A massless particle in a potential that changes its power in two dimensions: local-energy bounds for a nonlocal operator

In the continuum in two dimensions (ħ = c = 1), H = |p| + V(r), where |p| = √(−∇²) and V = 4r²/(1 + r). Bound the lowest level E for m = 0, |m| = 1 and |m| = 3. Gaps are relative to the kinetic energy.

Bounds are rounded outwards (lower ones down, upper ones up). Gaps come from the printed numbers.

Dividing out r^|m| turns each sector into the radial problem in D = 2 + 2|m| dimensions. The kernel of |p| is negative off the diagonal, so Barta's inequality survives: E ≥ inf L, with L = V + (|p|ψ)/ψ, for any positive ψ. Take ψ = z^h Q(z), with z = a²/(a² + r²), h = (D + 1)/2 and a polynomial Q. Since z^h is the Poisson kernel, |p| acts on it by a derivative in a, and further derivatives give |p|z^(h+j) = z^h Tⱼ(z)/a, with T₀ = 2hz − 1 and Tⱼ₊₁ = Tⱼ + [Tⱼ/2 − (1 − z)(hTⱼ + zTⱼ′)]/(h + j). For each number of terms, a is chosen anew and linear programs choose Q, which is rounded to integers, and interval arithmetic proves each infimum. The tables show L at a few radii, the Ritz upper bound from the same functions, and the gap between the two bounds.

For m = 0, D = 2, and the recursion starts with T₀ = −1 + 3z, T₁ = −1/3 − 2z + 5z², T₂ = −1/5 − 3z/5 − 3z² + 7z³ and T₃ = −1/7 − 12z/35 − 6z²/7 − 4z³ + 9z⁴.
- a = 0.8 and Q = 1 give L = V + (−5 + 15z)/4 ≥ 2.02, tightest at r ≈ 0.70. This ψ has ⟨|p|⟩ = 5/4 and ⟨V⟩ ≈ 1.1299.
- a = 1.2 and Q = 1 + 559z give L = V + (−2810 − 16725z + 41925z²)/(18Q) ≥ 2.218, tightest at r ≈ 0 and 0.62.
- a = 1.5 and Q = 1 + 15z + 103z² + 96z³ give L = V + (−2822 − 8520z − 22140z² + 23590z³ + 60480z⁴)/(105Q) ≥ 2.24, tightest at r = 0.
- a = 1.2 and Q = 12 − 97z + 1238z² − 1334z³ + 525z⁴ − 26z⁵ give L ≥ 2.2702, tightest at r ≈ 0, 0.53 and 1.1.
- With three terms the search removed under 15% of the error, so no bound is listed.
terms | L(0.1) | L(0.3) | L(0.6) | L(1.2) | L(3) | lower | upper | gap | lower bound's time
1 | 2.48 | 2.31 | 2.05 | 2.52 | 8.00 | 2.02 | 2.380 | 26% | 4 ms
2 | 2.227 | 2.236 | 2.219 | 2.481 | 5.928 | 2.218 | 2.2755 | 4.1% | 0.1 s
4 | 2.250 | 2.278 | 2.272 | 2.274 | 3.507 | 2.24 | 2.2729 | 2.4% | 0.2 s
6 | 2.2738 | 2.2747 | 2.2706 | 2.2707 | 2.401 | 2.2702 | 2.27277 | 0.18% | 0.2 s
With up to eight terms Ritz reaches 2.27276, which leaves a gap of 0.18% of the kinetic energy, itself about 1.39.

For |m| = 1, D = 4, and the recursion starts with T₀ = −1 + 5z, T₁ = −1/5 − 2z + 7z², T₂ = −3/35 − 3z/7 − 3z² + 9z³ and T₃ = −1/21 − 4z/21 − 2z²/3 − 4z³ + 11z⁴.
- a = 1 and Q = 1 give L = V + (−1 + 5z) ≥ 3.46, tightest at r ≈ 0.86. This ψ has ⟨|p|⟩ = 2 and ⟨V⟩ ≈ 1.7671.
- a = 1.2 and Q = 1 + 2z give L = V + (−7 + 5z + 70z²)/(6Q) ≥ 3.51, tightest at r ≈ 0.84.
- a = 1.5 and Q = 1 + 47z + 794z² give L = V + (−5492 − 30050z − 143710z² + 500220z³)/(105Q) ≥ 3.622, tightest at r ≈ 0.89.
- a = 1.5 and Q = 1 − 10z + 60z² − 11z³ give L = V + (−152 + 58z − 10192z² + 24528z³ − 5082z⁴)/(63Q) ≥ 3.633, tightest at r ≈ 0 and 1.0.
- a = 1.5 and Q = 1 + 438z − 3134z² + 19178z³ − 21166z⁴ + 7923z⁵ give L ≥ 3.6633, tightest at r ≈ 0 and 0.72.
terms | L(0.15) | L(0.5) | L(1) | L(2) | L(5) | lower | upper | gap | lower bound's time
1 | 3.97 | 3.67 | 3.50 | 5.33 | 15.86 | 3.46 | 3.768 | 14% | 4 ms
2 | 3.77 | 3.63 | 3.55 | 5.25 | 15.69 | 3.51 | 3.678 | 7.6% | 90 ms
3 | 3.646 | 3.660 | 3.628 | 4.419 | 8.644 | 3.622 | 3.6668 | 2.0% | 0.1 s
4 | 3.653 | 3.683 | 3.634 | 3.996 | 11.080 | 3.633 | 3.6661 | 1.5% | 0.2 s
6 | 3.6718 | 3.6677 | 3.6652 | 3.6750 | 6.731 | 3.6633 | 3.66600 | 0.12% | 0.4 s
With up to eight terms Ritz reaches 3.66600, which leaves a gap of 0.12% of the kinetic energy, itself about 2.21.

For |m| = 3, D = 8, and the recursion starts with T₀ = −1 + 9z, T₁ = −1/9 − 2z + 11z², T₂ = −1/33 − 3z/11 − 3z² + 13z³ and T₃ = −5/429 − 12z/143 − 6z²/13 − 4z³ + 15z⁴.
- a = 1.2 and Q = 1 give L = V + (−5 + 45z)/6 ≥ 5.53, tightest at r ≈ 1.2. This ψ has ⟨|p|⟩ = 10/3 and ⟨V⟩ ≈ 2.4540.
- a = 1.5 and Q = 1 + 3876z give L = V + (−2590 − 46458z + 255816z²)/(9Q) ≥ 5.62, tightest at r ≈ 1.1.
- a = 1.2 and Q = 1 + 12772z − 20294z² + 9069z³ give L = V + (−5861260 − 133599015z + 1268906760z² − 1931130630z³ + 875385225z⁴)/(7722Q) ≥ 5.68, tightest at r ≈ 0.60 and 1.2.
- a = 1.5 and Q = 2324 − 24961z + 98488z² − 132971z³ + 79434z⁴ − 17556z⁵ give L ≥ 5.73194, tightest at r ≈ 2.1.
- With three terms the search removed under 15% of the error, so no bound is listed.
terms | L(0.2) | L(0.6) | L(1.2) | L(2.5) | L(6) | lower | upper | gap | lower bound's time
1 | 6.60 | 6.07 | 5.53 | 7.71 | 20.03 | 5.53 | 5.788 | 7.6% | 5 ms
2 | 5.93 | 5.80 | 5.63 | 7.47 | 18.42 | 5.62 | 5.739 | 3.5% | 90 ms
4 | 6.006 | 5.681 | 5.681 | 7.293 | 17.99 | 5.68 | 5.7345 | 1.6% | 0.2 s
6 | 5.7459 | 5.73602 | 5.73236 | 5.8267 | 20.72 | 5.73194 | 5.73340 | 0.043% | 0.4 s
With up to eight terms Ritz reaches 5.73337, which leaves a gap of 0.042% of the kinetic energy, itself about 3.40.

The step from m = 0 to |m| = 1 is between 1.3905 and 1.3958.